Barta's bound for the Heisenberg model on a hexagonal prism

For 12 spins 1/2, H = Σ Sᵢ·Sⱼ over 18 bonds: the path 1–2–…–6, the path 7–8–…–12, 1–6, 1–7, 2–8, 3–9, 4–10, 5–11, 6–12, 7–12. Bound the lowest energy E with total Sᶻ = 0, and the step from E to the lowest energy with Sᶻ = 1.

Bounds are rounded outwards (lower ones down, upper ones up) unless marked “about”. Errors and the step's range come from the printed bounds.

Rotating the sublattice {1,3,5,8,10,12} by π about z (Marshall) makes every exchange element −1/2, so E ≥ min Hψ/ψ for any ψ > 0 on the 924 configurations with 6 spins down. By Lieb–Mattis the ground state has spin (6 − 6)/2 = 0, so E is its energy. If a counts antiparallel bonds, ψ = 1 has Hψ/ψ = 4.5 − a. As a is at most 18 and averages 18×2×6×6/(12×11) = 108/11, −13.5 ≤ E ≤ −5.318.

Take ψ = tᵃ with t = 1.32. Exchanging an antiparallel bond's spins adds −½t^(the change in a) to the diagonal energy. The worst configuration at each a:
a | configurations | down spins of the worst | Hψ/ψ
18 | 2 | {2,4,6,7,9,11} | −4.5 − ½(18t⁻⁴) ≥ −7.465
14 | 54 | {2,4,5,6,7,9} | −2.5 − ½(t⁴ + 2 + 4t⁻² + 7t⁻⁴) ≥ −7.319
12 | 170 | {1,3,5,7,9,11} | −1.5 − ½(12) ≥ −7.500
10 | 390 | {3…8} | −0.5 − ½(2t⁴ + 8) ≥ −7.536
8 | 252 | {1…5,7} | 0.5 − ½(2t⁴ + 4t² + 2) ≥ −7.021
6 | 50 | {1…6} | 1.5 − ½(6t⁴) ≥ −7.608
4 | 6 | {1,2,3,7,8,9} | 2.5 − ½(4t⁴) ≥ −3.572
So E ≥ −7.608. Raising t worsens the row a = 6, and lowering it a = 18. Numerically, those values of a hold 0.042% and 20% of the true state's weight.

For comparison, H is the sum of the stars of 3 bonds around {1,3,5,8,10,12}, with the minima −(3 + 2)/4, so E ≥ −6×1.25 = −7.5.

The eigenvector certifies −7.01325 ≤ E ≤ −7.01324. Barta's and Rayleigh's bounds, each optimized, with parameters counted after symmetry and errors relative to that upper end:
  tᵃ (1 parameter): −7.501 (7.0%) and −6.853 (2.3%)
  a factor per bond (2 parameters): −7.501 (7.0%) and −6.853 (2.3%)
  + pairs at distance 2 (4 parameters): −7.501 (7.0%) and −6.923 (1.3%)
  + all pairs (6 parameters): −7.297 (4.0%) and −6.953 (0.86%)
Rayleigh's best t is about 1.416, and at its unrounded value Barta's bound is about −10.6.

With 5 spins down, such functions give [−6.653, −6.371]. So by them alone the singlet–triplet gap lies between −6.653 + 6.953 = 0.3 and −6.371 + 7.297 = 0.926. That sector's eigenvector certifies [−6.38668, −6.38667], and the two eigenvectors narrow the difference to [0.62656, 0.62658].